The transverse-field Ising model on a 13-site fragment of the face-centred cubic lattice, at Γ = 1

With Pauli matrices on 13 sites, H = C − Γ Σ Xᵢ and C = Σ J ZᵢZⱼ over 22 bonds:
J = 1 on the path 5–6–…–9, 1–2, 1–4, 2–4, 3–4, 3–7, 3–8, 4–7, 4–8, 4–9, 5–10, 6–10, 6–11, 7–10, 7–11, 10–11, 10–12, 10–13, 12–13
Bound the lowest energy E₀.

Bounds are rounded outwards (lower ones down, upper ones up), and the values g(b) are rounded down before they are summed. Errors come from the printed bounds.

C is least, −10, in 18 configurations, such as {4,6,8,10} down, which frustrates 1–2, 3–7, 4–8, 6–10, 7–11, 12–13. So −10 − 13×1 = −23 ≤ E₀ ≤ −13, the energy with every X = 1. Give each site half of its bonds' energy, of size at most ½Σ|J|. Xᵢ anticommutes with that, so E₀ ≥ −6×√(1² + 1²) − 2×√(1² + 1.5²) − 2×√(1² + 2²) − 3×√(1² + 3²) ≥ −26.050. That ignores frustration. Sharing out only 0.25C, and bounding the rest by C's minimum, E₀ ≥ −0.75×10 − 6×√(1² + 0.25²) − 2×√(1² + 0.375²) − 2×√(1² + 0.5²) − 3×√(1² + 0.75²) ≥ −21.807.

No off-diagonal element is positive, so E₀ ≥ min Hψ/ψ over configurations, for any ψ > 0 (Barta). Take ψ = r^(C/2) with r = 0.74. If flipping site i raises C by 2bᵢ, then Hψ/ψ = Σ g(bᵢ) with g(b) = −b/2 − 0.74ᵇ, which is at least −3.165 at b = 6, −2.3 at 4, −1.906 at 3, −1.548 at 2, −1.24 at 1, −1 at 0, −0.852 at −1, −0.827 at −2, −0.968 at −3, −1.335 at −4, −3.09 at −6. The worst configuration at each value of C:
C | configurations | down spins of the worst | Hψ/ψ
−10 | 18 | {4,6,8,10} | 2g(4) + 5g(2) + 2g(1) + 4g(0) ≥ −18.82
−8 | 216 | {3,4,6,8,10} | 2g(4) + 4g(2) + g(1) + 5g(0) + g(−1) ≥ −17.884
−6 | 840 | {4,6,10} | g(6) + g(4) + 2g(2) + g(1) + 6g(0) + g(−1) + g(−2) ≥ −17.48
−4 | 1296 | {1,2,3,5,7,9} | 2g(4) + 3g(2) + g(1) + 3g(0) + g(−1) + 3g(−2) ≥ −16.817
−2 | 1472 | {4,6,8} | 2g(4) + 2g(2) + g(1) + 4g(0) + g(−1) + 2g(−2) + g(−4) ≥ −16.777
0 | 1368 | {1,2,3,7,9} | 2g(4) + 2g(2) + g(1) + 2g(0) + g(−1) + 4g(−2) + g(−4) ≥ −16.431
2 | 992 | {1,6,10} | g(4) + 3g(2) + g(1) + 3g(0) + 2g(−2) + g(−3) + 2g(−4) ≥ −16.476
4 | 800 | {1,3,4,6…10} | g(3) + 3g(2) + 4g(0) + g(−2) + g(−3) + 3g(−4) ≥ −16.35
6 | 492 | {4,8} | g(4) + 2g(2) + g(1) + 2g(0) + 4g(−2) + g(−3) + g(−4) + g(−6) ≥ −17.337
8 | 328 | {1,3,9} | g(3) + 2g(2) + 3g(0) + 3g(−2) + g(−3) + 2g(−4) + g(−6) ≥ −17.211
10 | 200 | {4} | g(6) + 3g(0) + g(−1) + 4g(−2) + g(−3) + 2g(−4) + g(−6) ≥ −17.053
12 | 80 | {1,3} | g(3) + g(2) + g(0) + 6g(−2) + g(−3) + 2g(−4) + g(−6) ≥ −16.144
14 | 64 | {1,9} | 2g(2) + g(0) + 5g(−2) + 2g(−3) + g(−4) + 2g(−6) ≥ −17.682
16 | 8 | {3} | g(3) + 7g(−2) + g(−3) + 3g(−4) + g(−6) ≥ −15.758
18 | 16 | {1} | g(2) + g(0) + 4g(−2) + 2g(−3) + 3g(−4) + 2g(−6) ≥ −17.977
22 | 2 | {} | 6g(−2) + 2g(−3) + 2g(−4) + 3g(−6) ≥ −18.838
So Barta's bound is E₀ ≥ −18.838.

The eigenvector certifies −16.40153 ≤ E₀ ≤ −16.40152. It has mean X ≈ 0.80, and weight ≈ 0.14 on the 18 minima of C. Optimized Barta and Rayleigh bounds, with sizes counted after symmetry, and errors from that upper end relative to the 3.40152 that it gains below −13:
  log ψ ∝ C (1 parameter): −18.819 (71%) and −16.207 (5.7%)
  a weight per bond (10 parameters, 0.1 s): −17.438 (30%) and −16.307 (2.8%)
  + ZᵢZⱼ at distance 2 (22 parameters, 0.3 s): −16.864 (14%) and −16.387 (0.43%)
  + all ZᵢZⱼ (31 parameters, 0.2 s): −16.820 (12%) and −16.3942 (0.22%)
  + any function of each bᵢ (42 parameters, 2 s): −16.579 (5.2%) and −16.3980 (0.10%)
Minimizing ⟨H⟩ subject only to ⟨O†O⟩ ≥ 0 needs no enumeration. It gives −16.837 (13%; 99 moments) with O spanned by 1 and single Paulis, −16.837 (13%; 257 moments) with bond ZZ too and −16.418 (0.48%; 1799 moments, 3 s) with all bond strings.

The two simple lower bounds at other fields, each retuned, with wC shared out among the sites and the rest bounded by C's minimum:
Γ | w | anticommutation ≥ | r | Barta ≥ | E₀ ≤
0.25 | 0.05 | −12.97 | 0.571 | −11.75 | −10.90
3 | 0.8 | −45.42 | 0.8704 | −42.04 | −40.46
10 | 1 | −132.24 | 0.9537 | −131.10 | −130.50